BeB⁸⁺ at a bond length of 4, lowest δ state: bounding the mean inverse distance from the nucleus of charge 4 from both sides by a moment bootstrap

An electron moves around two fixed nuclei on the z axis: A, of charge 5, at z = −2, and B, of charge 4, at z = 2. The boron nucleus is A, not B. The electron's distances are a from A and b from B. E is the lowest level with angular momentum 2 about the z axis. In atomic units, without the constant Coulomb energy between A and B,
  H = −∇²/2 + V, with V = −5/a − 4/b.
Take it as known from a trial state that E ≤ −2.36125. The trial state's other means are not bounds, however. The task is to bound the mean inverse distance from the nucleus of charge 4 in the exact state, without a basis set.

The configurations are |a − b| ≤ 4 ≤ a + b. Let c = (a² + b² − 16)/(2ab), the cosine of the angle between the directions to A and B. The lowest state is unique and has no nodes beyond those that its symmetry forces, so it is χ times a function of a and b, where χ = (x + iy)². As ∇²χ = 0, ∇²(χf) = χΔf, where Δf = ∇²f + 2∇χ·∇f/χ. Then
  |∇a|² = 1, |∇b|² = 1, ∇a·∇b = c, Δa = 6/a, Δb = 6/b.
The quantity to bound is the mean of O = 1/b. In the trial state, which comes from a large variational calculation, this mean is about 0.268 (computed).

Let ψ be the lowest state, ⟨X⟩ the mean of X with weight |ψ|², and g = ∇ ln(ψ/χ). For any function f, ⟨f(H − E)⟩ = 0, which after integrating by parts reads
  ⟨f|g|²/2 + f(V − E) − Δf/4⟩ = 0.
For any vector field Y, integrating by parts gives
  ⟨Y·g + div Y/2⟩ = 0,
where div includes the weight |χ|², so that div(h∇v) = ∇h·∇v + hΔv. Here Y and ∇f must stay bounded near the charges, have no jumps, and grow at most like a power, so that no boundary term is left. The bootstrap keeps a few of these identities, forgets that they come from a wave function, and allows any probability distribution of the configuration and of g that satisfies them. The bound is the most extreme mean of any allowed distribution. An identity that this distribution already satisfies can't improve it alone. One that it violates may not either, if other distributions tie with it. To prove a bound, add the identities with multipliers, so that f and Y become sums. Completing the square in g gives
  ⟨f(V − E) − Δf/4 + div Y/2 − |Y|²/(2f)⟩ ≤ 0, provided that f ≥ 0.
As f ≥ 0, this stays true with E raised to −2.36125. Call the function in these brackets U. Then if O + U ≥ C everywhere, ⟨O⟩ ≥ C, and if O − U ≤ C everywhere, ⟨O⟩ ≤ C. “Proved” means that this was verified rigorously for all configurations by Bernstein subdivision. Proved bounds are rounded outwards. Limits are for ε → 0⁺, and a vanishing probability can still add to a mean that is large there. The distributions are rounded, so they meet even the kept identities only to within about 3% of their terms.

Each round scans a list of 27 simple identities for single additions, taking each f with its matching Y. It also looks for groups, by adding all the identities up to some degree and, if they gain, dropping the least useful in turn. It sets aside additions that gain too little, are numerically doubtful, or would bring more than 6 new identities or 14 in all. Of the rest it keeps the one with the largest estimate of ln(old gap/new gap)/(n + 1), even if another has a better bound. Here n is the number of identities added, and the gap is to the trial state's mean of O. Any other additions shown are picked afterwards, and only if their bounds are worse and don't nearly tie. The tests on the distributions also come afterwards, and play no part in the choice.

First the lower bound. Start with (1), (2) and (3):
  (1) f = 1: ⟨|g|²⟩/2 − 5⟨1/a⟩ − 4⟨1/b⟩ − E = 0.
  (2) Y = ∇a: ⟨∇a·g⟩ + 3⟨1/a⟩ = 0.
  (3) Y = ∇b: ⟨∇b·g⟩ + 3⟨1/b⟩ = 0.
With f = 0.25 and Y = 0.417∇a, ⟨O⟩ ≥ 0.242 is proved.
The allowed distribution with the smallest ⟨O⟩ is about this one (computed), which no wave function has:
  probability 0.546 at a = 2, b = 6 (on the axis, on the side of A), with g = −1.67∇a
  probability 0.21 at a = 3, b = 5 (on the side of A), with g = −1.67∇a
  probability 0.2 at a = 1, b = 3 (between A and B, on the side of A), with g = −1.67∇a
  probability 0.044 at a = 3, b = 1 (between A and B, on the side of B), with g = −1.67∇a

Round 1. Some of the candidate identities, tested on this distribution with E = −2.36125:
  (4) f = b: ⟨b|g|²⟩/2 − 3⟨1/b⟩/2 − 4 − 5⟨b/a⟩ − E⟨b⟩ = 0.
    Here the left side is 6.9 − 0.4 − 4.0 − 13.0 + 11.7 ≈ 1.2.
  (5) Y = b∇a: ⟨b∇a·g⟩ + 3⟨b/a⟩ + ⟨c⟩/2 = 0.
    Here the left side is −8.30 + 7.81 + 0.21 ≈ −0.28.
  (6) Y = b∇b: ⟨b∇b·g⟩ + 7/2 = 0.
    Here the left side is −5.45 + 3.50 ≈ −1.95.
  (7) f = a: ⟨a|g|²⟩/2 − 3⟨1/a⟩/2 − 5 − 4⟨a/b⟩ − E⟨a⟩ = 0.
    Here the left side is 2.86 − 0.84 − 5.00 − 2.03 + 4.85 ≈ −0.16.
  (8) Y = a∇a: ⟨a∇a·g⟩ + 7/2 = 0.
    Here the left side is −3.43 + 3.50 ≈ 0.07.
  (9) Y = a∇b: ⟨a∇b·g⟩ + 3⟨a/b⟩ + ⟨c⟩/2 = 0.
    Here the left side is −1.90 + 1.52 + 0.21 ≈ −0.17.
  (10) f = a²: ⟨a²|g|²⟩/2 − 7/2 − 4⟨a²/b⟩ − 5⟨a⟩ − E⟨a²⟩ = 0.
    Here the left side is 6.5 − 3.5 − 4.8 − 10.3 + 11.0 ≈ −1.1.
  (11) Y = a²∇a: ⟨a²∇a·g⟩ + 4⟨a⟩ = 0.
    Here the left side is −7.80 + 8.22 ≈ 0.42.
  (12) Y = a²∇b: ⟨a²∇b·g⟩ + 3⟨a²/b⟩ + ⟨ac⟩ = 0.
    Here the left side is −4.55 + 3.61 + 1.14 ≈ 0.20.
  (13) f = ab: ⟨ab|g|²⟩/2 − 3⟨a/b⟩/2 − 3⟨b/a⟩/2 − 4⟨a⟩ − 5⟨b⟩ − ⟨c⟩/2 − E⟨ab⟩ = 0.
    Here the left side is 14.5 − 0.8 − 3.9 − 8.2 − 24.9 − 0.2 + 24.6 ≈ 1.1.
  (14) Y = ab∇a: ⟨ab∇a·g⟩ + 7⟨b⟩/2 + ⟨ac⟩/2 = 0.
    Here the left side is −17.4 + 17.4 + 0.6 ≈ 0.6.
  (15) Y = ab∇b: ⟨ab∇b·g⟩ + 7⟨a⟩/2 + ⟨bc⟩/2 = 0.
    Here the left side is −12.9 + 7.2 + 1.6 ≈ −4.1.
Adding identities to those kept so far would give (computed):
  (4), (5) and (6): ⟨O⟩ ≥ 0.2445
  (7), (8) and (9): no gain (meaning under about 1% of what is left to gain)
  (10), (11) and (12): no gain
  (13), (14) and (15): no gain
  (4), (5) and (8): ⟨O⟩ ≥ 0.2581
Keep (4), (5) and (8). Leaving one of them out would give, for example (computed):
  (4) and (8) alone: no gain
  (4) and (5) alone: no gain
With f = 0.2608 + 0.1765b and Y = (0.015 − 0.023a + 0.4b)∇a + 0.296∇b, ⟨O⟩ ≥ 0.2579 is proved.
The allowed distribution with the smallest ⟨O⟩ is about this one (computed), which no wave function has:
  probability 0.741 at a = 1.91, b = 4.48 (on the side of A), with g = −1.68∇a − 0.28∇b
  probability 0.17 at a = 3.6, b = 2.6 (on the side of B), with g = −1.35∇a − 0.411∇b
  probability 0.089 at a = 0.7, b = 3.3 (between A and B, on the side of A), with g = −1.56∇a − 0.35∇b

Round 2. Some of the candidate identities, tested on this distribution with E = −2.36125:
  (7) as above.
    Here the left side is 3.08 − 0.84 − 5.00 − 2.28 + 4.93 ≈ −0.11.
  (9) as above.
    Here the left side is −1.81 + 1.71 + 0.14 ≈ 0.04.
  (16) f = b²: ⟨b²|g|²⟩/2 − 7/2 − 5⟨b²/a⟩ − 4⟨b⟩ − E⟨b²⟩ = 0.
    Here the left side is 26.7 − 3.5 − 47.5 − 16.2 + 40.1 ≈ −0.4.
  (17) Y = b²∇a: ⟨b²∇a·g⟩ + 3⟨b²/a⟩ + ⟨bc⟩ = 0.
    Here the left side is −29.7 + 28.5 + 1.3 ≈ 0.1.
  (11) as above.
    Here the left side is −8.09 + 8.36 ≈ 0.27.
  (6) as above.
    Here the left side is −3.39 + 3.50 ≈ 0.11.
  (18) f = a³: ⟨a³|g|²⟩/2 − 6⟨a⟩ − 4⟨a³/b⟩ − 5⟨a²⟩ − E⟨a³⟩ = 0.
    Here the left side is 17.4 − 12.5 − 16.8 − 24.8 + 31.0 ≈ −5.7.
  (19) Y = a³∇a: ⟨a³∇a·g⟩ + 9⟨a²⟩/2 = 0.
    Here the left side is −20.7 + 22.3 ≈ 1.6.
  (20) Y = a³∇b: ⟨a³∇b·g⟩ + 3⟨a³/b⟩ + 3⟨a²c⟩/2 = 0.
    Here the left side is −10.7 + 12.6 + 2.4 ≈ 4.3.
Adding identities to those kept so far would give (computed):
  (7), (9), (11), (16) and (17): ⟨O⟩ ≥ 0.2633
  (7) and (9): ⟨O⟩ ≥ 0.2598
  (6): ⟨O⟩ ≥ 0.2583
  (9): no gain
  (18), (19) and (20): ⟨O⟩ ≥ 0.2584
Keep (7), (9), (11), (16) and (17). Leaving one of them out would give, for example (computed):
  (7), (9), (11) and (16) alone: ⟨O⟩ ≥ 0.2613
  (7), (9), (16) and (17) alone: ⟨O⟩ ≥ 0.2603
With f = 0.9593 − 0.12a + 0.2066b + 0.003b² and Y = (1.1604 − 0.23a + 0.44b − 0.01a² + 0.005b²)∇a + (0.37 + 0.085a)∇b, ⟨O⟩ ≥ 0.2631 is proved.
One more round was tried, but did not end in a better proved bound.

Now the upper bound. Start with (1), (2) and (3).
With f = 0.198 and Y = 0.33∇a + 0.6∇b, ⟨O⟩ ≤ 1.72 is proved.

Round 1. Some of the candidate identities:
  (21) Y = b²∇b: ⟨b²∇b·g⟩ + 4⟨b⟩ = 0.
Adding identities to those kept so far would give (computed):
  (7), (8) and (9): ⟨O⟩ ≤ 0.57
  (13), (14) and (15): no gain
  (16), (17) and (21): ⟨O⟩ ≤ 0.60
  (6), (7) and (9): ⟨O⟩ ≤ 0.44
Keep (6), (7) and (9). Leaving one of them out would give, for example (computed):
  (7) and (9) alone: ⟨O⟩ ≤ 0.59
  (6) and (7) alone: ⟨O⟩ ≤ 0.83
With f = 0.01 + 0.13a and Y = 0.26∇a + (0.03 + 0.27a − 0.05b)∇b, ⟨O⟩ ≤ 0.454 is proved.
The allowed distribution with the largest ⟨O⟩ is about this one (computed), which no wave function has:
  probability 0.602 at a = 1.75, b = 4.08 (on the side of A), with g = −1.09∇a − 1.26∇b
  probability 0.31 at a = 4.9, b = 1.14 (on the side of B), with g = −0.4∇a − 2∇b
  probability 0.088 at a = 0.48, b = 3.52 (between A and B, on the side of A), with g = −3.59∇a + 0.23∇b

Round 2. Some of the candidate identities, tested on this distribution with E = −2.36125:
  (8) as above.
    Here the left side is −4.79 + 3.50 ≈ −1.29.
  (16) as above.
    Here the left side is 26.5 − 3.5 − 40.4 − 12.5 + 27.2 ≈ −2.7.
  (17) as above.
    Here the left side is −19.2 + 24.2 + 0.6 ≈ 5.6.
  (21) as above.
    Here the left side is −12.2 + 12.5 ≈ 0.3.
  (5) as above.
    Here the left side is −5.39 + 6.36 + 0.16 ≈ 1.13.
  (18) as above.
    Here the left side is 106 − 16 − 131 − 47 + 94 ≈ 6.
  (20) as above.
    Here the left side is −90.0 + 98.4 + 10.0 ≈ 18.4.
  (4) as above.
    Here the left side is 7.5 − 0.7 − 4.0 − 10.6 + 7.4 ≈ −0.4.
  (19) as above.
    Here the left side is −80.0 + 41.9 ≈ −38.1.
Adding identities to those kept so far would give (computed):
  (8): ⟨O⟩ ≤ 0.406
  (16), (17) and (21): ⟨O⟩ ≤ 0.395
  (5): ⟨O⟩ ≤ 0.382
  (4) and (5): ⟨O⟩ ≤ 0.380
  (18), (19) and (20): ⟨O⟩ ≤ 0.342
Keep (18), (19) and (20). Leaving one of them out would give, for example (computed):
  (18) and (20) alone: ⟨O⟩ ≤ 0.345
  (18) and (19) alone: ⟨O⟩ ≤ 0.428
With f = 0.437 − 0.0004a + 0.012a³ and Y = (0.73 + 0.004a³)∇a + (0.25 + 0.07a − 0.06b + 0.022a³)∇b, ⟨O⟩ ≤ 0.344 is proved.
The allowed distribution with the largest ⟨O⟩ is left out, because once rounded it would make an addition that gains look useless.

Round 3. Adding identities to those kept so far would give (computed):
  (13), (14) and (15): ⟨O⟩ ≤ 0.307
  (5): ⟨O⟩ ≤ 0.334
  (8): ⟨O⟩ ≤ 0.341
Keep (13), (14) and (15). Leaving one of them out would give, for example (computed):
  (13) and (14) alone: ⟨O⟩ ≤ 0.332
  (13) and (15) alone: ⟨O⟩ ≤ 0.308
With f = 0.52 + 0.204a − 0.039ab + 0.00323a³ and Y = (0.9 + 0.01ab − 0.001a³)∇a + (0.009 + 0.46a + 0.034b − 0.1ab + 0.008a³)∇b, ⟨O⟩ ≤ 0.31 is proved.
One more round was tried, but did not end in a better proved bound.

Together, 0.2631 ≤ ⟨O⟩ ≤ 0.31.